Ground-state bootstrap of a soft mode with three components

On the whole of ℝ³, with ħ = 1, H = ½(p_x² + p_y² + p_z²) + V and
  V = −2(x² + y² + z²) + 0.25(x² + y² + z²)² + 3(x + y + z) + 0.25x².
Bound the ground energy E₀ on both sides.

Bounds, including derived ones, are rounded outwards (lower ones down, upper ones up). Widths and growth factors come from the printed numbers, and keep two significant digits.

Expanded, V = 0.25x⁴ + 0.5x²y² + 0.5x²z² + 0.25y⁴ + 0.5y²z² + 0.25z⁴ − 1.75x² − 2y² − 2z² + 3x + 3y + 3z. The ground state is invariant under (y, z) → (z, y). The partial derivatives of V are
  V_x = x³ + xy² + xz² − 3.5x + 3
  V_y = x²y + y³ + yz² − 4y + 3
  V_z = x²z + y²z + z³ − 4z + 3
Stationarity, ⟨[H, O]⟩ = 0, gives
  O = xp_x: ⟨p_x²⟩ = ⟨x⁴⟩ + ⟨x²y²⟩ + ⟨x²z²⟩ − 3.5⟨x²⟩ + 3⟨x⟩
  O = yp_y: ⟨p_y²⟩ = ⟨x²y²⟩ + ⟨y⁴⟩ + ⟨y²z²⟩ − 4⟨y²⟩ + 3⟨y⟩
  O = p_x: ⟨x³⟩ + ⟨xy²⟩ + ⟨xz²⟩ − 3.5⟨x⟩ + 3 = 0
  O = p_y: ⟨x²y⟩ + ⟨y³⟩ + ⟨yz²⟩ − 4⟨y⟩ + 3 = 0
  O = xp_y − yp_x: −0.5⟨xy⟩ + 3⟨x⟩ − 3⟨y⟩ = 0
So E₀ = ⟨ε⟩, with ε = 0.75x⁴ + 1.5x²y² + 1.5x²z² + 0.75y⁴ + 1.5y²z² + 0.75z⁴ − 3.5x² − 4y² − 4z² + 4.5x + 4.5y + 4.5z.

Every state has ⟨O†O⟩ ≥ 0, and the ground state also has ⟨O†[H, O]⟩ ≥ 0, as O cannot lower its energy. For O = ∂_x + W, with a polynomial W, these are ⟨P⟩ ≥ 0 and ⟨N⟩ ≥ 0, where
  P = xV_x + W² − W_x, N = ½V_xx − 2WV_x + 0.5|∇W|², and likewise in the other variables.

From below:
  O = ∂_x + 2.7 + 1.3x − 0.2y − 0.2z − 0.3x² − 0.3y² − 0.3z²: P₁ = 1.09x⁴ + 1.18x²y² + 1.18x²z² + 0.09y⁴ + 0.18y²z² + 0.09z⁴ − 0.78x³ + 0.12x²y + 0.12x²z − 0.78xy² − 0.78xz² + 0.12y³ + 0.12y²z + 0.12yz² + 0.12z³ − 3.43x² − 0.52xy − 0.52xz − 1.58y² + 0.08yz − 1.58z² + 10.62x − 1.08y − 1.08z + 5.99
  O = ∂_y + 3.1 − 0.3x + 1.1y − 0.3z − 0.4x² − 0.4y² − 0.4z²: P₂ = 0.16x⁴ + 1.32x²y² + 0.32x²z² + 1.16y⁴ + 1.32y²z² + 0.16z⁴ + 0.24x³ − 0.88x²y + 0.24x²z + 0.24xy² + 0.24xz² − 0.88y³ + 0.24y²z − 0.88yz² + 0.24z³ − 2.39x² − 0.66xy + 0.18xz − 5.27y² − 0.66yz − 2.39z² − 1.86x + 10.62y − 1.86z + 8.51
  O = ∂_z + 3.1 − 0.3x − 0.3y + 1.1z − 0.4x² − 0.4y² − 0.4z²: P₃ = 0.16x⁴ + 0.32x²y² + 1.32x²z² + 0.16y⁴ + 1.32y²z² + 1.16z⁴ + 0.24x³ + 0.24x²y − 0.88x²z + 0.24xy² + 0.24xz² + 0.24y³ − 0.88y²z + 0.24yz² − 0.88z³ − 2.39x² + 0.18xy − 0.66xz − 2.39y² − 0.66yz − 5.27z² − 1.86x − 1.86y + 10.62z + 8.51
  ε − 0.51P₁ − 0.492P₂ − 0.492P₃ + 0.006V_x + 0.001V_y + 0.001V_z = 0.03666x⁴ + 0.09132x²y² + 0.09132x²z² + 0.05466y⁴ + 0.10932y²z² + 0.05466z⁴ + 0.16764x³ + 0.25468x²y + 0.25468x²z + 0.16764xy² + 0.16764xz² + 0.25468y³ + 0.25468y²z + 0.25468yz² + 0.25468z³ + 0.60106x² + 0.50136xy + 0.50136xz + 0.57452y² + 0.60864yz + 0.57452z² + 0.89304x + 0.73688y + 0.73688z − 11.40474
This equals −12.05 + vᵀGv, where the positive pivots of G's Gaussian elimination show that it is a sum of squares:
  v = (y² + z², xz, xy, x², z, y, x, 1), G = [0.05466, 0, 0, 0.0314, 0.12734, 0.12734, 0.0528, 0.118; 0, 0.02852, 0, 0, 0.03102, 0, 0.044, 0.0484; 0, 0, 0.02852, 0, 0, 0.03102, 0.044, 0.0484; 0.0314, 0, 0, 0.03666, 0.08334, 0.08334, 0.08382, 0.128; 0.12734, 0.03102, 0, 0.08334, 0.33852, 0.30432, 0.20228, 0.36844; 0.12734, 0, 0.03102, 0.08334, 0.30432, 0.33852, 0.20228, 0.36844; 0.0528, 0.044, 0.044, 0.08382, 0.20228, 0.20228, 0.34506, 0.44652; 0.118, 0.0484, 0.0484, 0.128, 0.36844, 0.36844, 0.44652, 0.64526], pivots ≈ 0.055, 0.029, 0.029, 0.019, 0.0025, 8.4×10⁻⁴, 0.0027, 0.0012
Hence E₀ ≥ −12.05.

Give weight 1 to x, y and z and weight 2 to each momentum. Both conditions, for all O up to a total weight, and stationarity, for products of two such O, form a semidefinite program in the moments. Its least and greatest ⟨H⟩ bound E₀, and its duals are checked exactly. The width between the bounds is relative to the zero-point energy, E₀ − min V ≈ 3.33.

constraints | free moments | lower | upper | width | seconds
⟨V⟩ with position moments only | 21 | −15.2999 | none | — | 0.03
weight 2, without ⟨O†[H, O]⟩ ≥ 0 | 18 | −12.034 | none | — | 0.04
weight 2 (13 operators) | 24 | −12.034 | −11.33 | 0.21 | 0.07
weight 3 (32 operators) | 70 | −11.96914 | −11.9660 | 9.4×10⁻⁴ | 0.4
weight 4 (71 operators) | 139 | −11.96866647 | −11.9686641 | 7.1×10⁻⁷ | 4
weight 5 (140 operators) | 285 | −11.96866613 | −11.96866612 | 3.0×10⁻⁹ | 68

Trial states give E₀ ≤ −11.68 (Hartree product) and E₀ ≤ −11.96866612 (24 oscillator states a variable). The bootstrap's upper bound passes the first at weight 3.

With constraints left out at weight 3, each bound's distance from the opposite end of the best interval, [−11.96866613, −11.96866612], grows by the factor in brackets:

restriction | lower | upper
no O above weight 2 mixes variables | −11.983 (×30) | −11.897 (×27)
no O above weight 2 mixes three variables | −11.96925 (×1.2) | −11.9652 (×1.3)
⟨O†O⟩ only without momenta | −13.08 (×2300) | −11.931 (×14)
⟨O†[H, O]⟩ ≥ 0 only to weight 2, stationarity kept | −12.034 (×140) | −11.33 (×240)
⟨O†O⟩ only to weight 2 | −11.982 (×28) | −11.936 (×12)

The same constraints bound other means. The further columns are uncertified.

mean of | certified at weight 3 | a loose optimum at weight 2, without ⟨O†[H, O]⟩ ≥ 0 | Hartree product state
x | [−1.12954, −1.12915] | −1.13 | −1.12
y | [−1.38089, −1.38045] | −1.37 | −1.39
x² | [1.54361, 1.54426] | 1.55 | 1.47
y² | [2.17259, 2.17302] | 2.17 | 2.14
xy | [1.50771, 1.50819] | 1.49 | 1.55
yz | [1.83488, 1.83555] | 1.81 | 1.93
x⁴ | [3.8056, 3.8155] | 3.90 | 3.32
p_x² | [1.0651, 1.0670] | 1.02 | 1.12

O = y − z + 0.05xy − 0.05xz + 0.09y² − 0.09z² − 0.01x²y + 0.01x²z has zero mean, ⟨O[H, O]⟩ ≤ 0.4724 and ⟨O²⟩ ≥ 0.3219, so E₁ − E₀ ≤ 1.468 (diagonalization gives 1.462). The variance of x is at least 0.267, so the dipole sum rule makes its polarizability at least 4 × 0.267² ≥ 0.285. The harmonic approximation min V + ½Σω, with min V ≈ −15.2999 and ω ≈ 1.411, 1.538, 3.755, gives −11.9479, which is provably too high.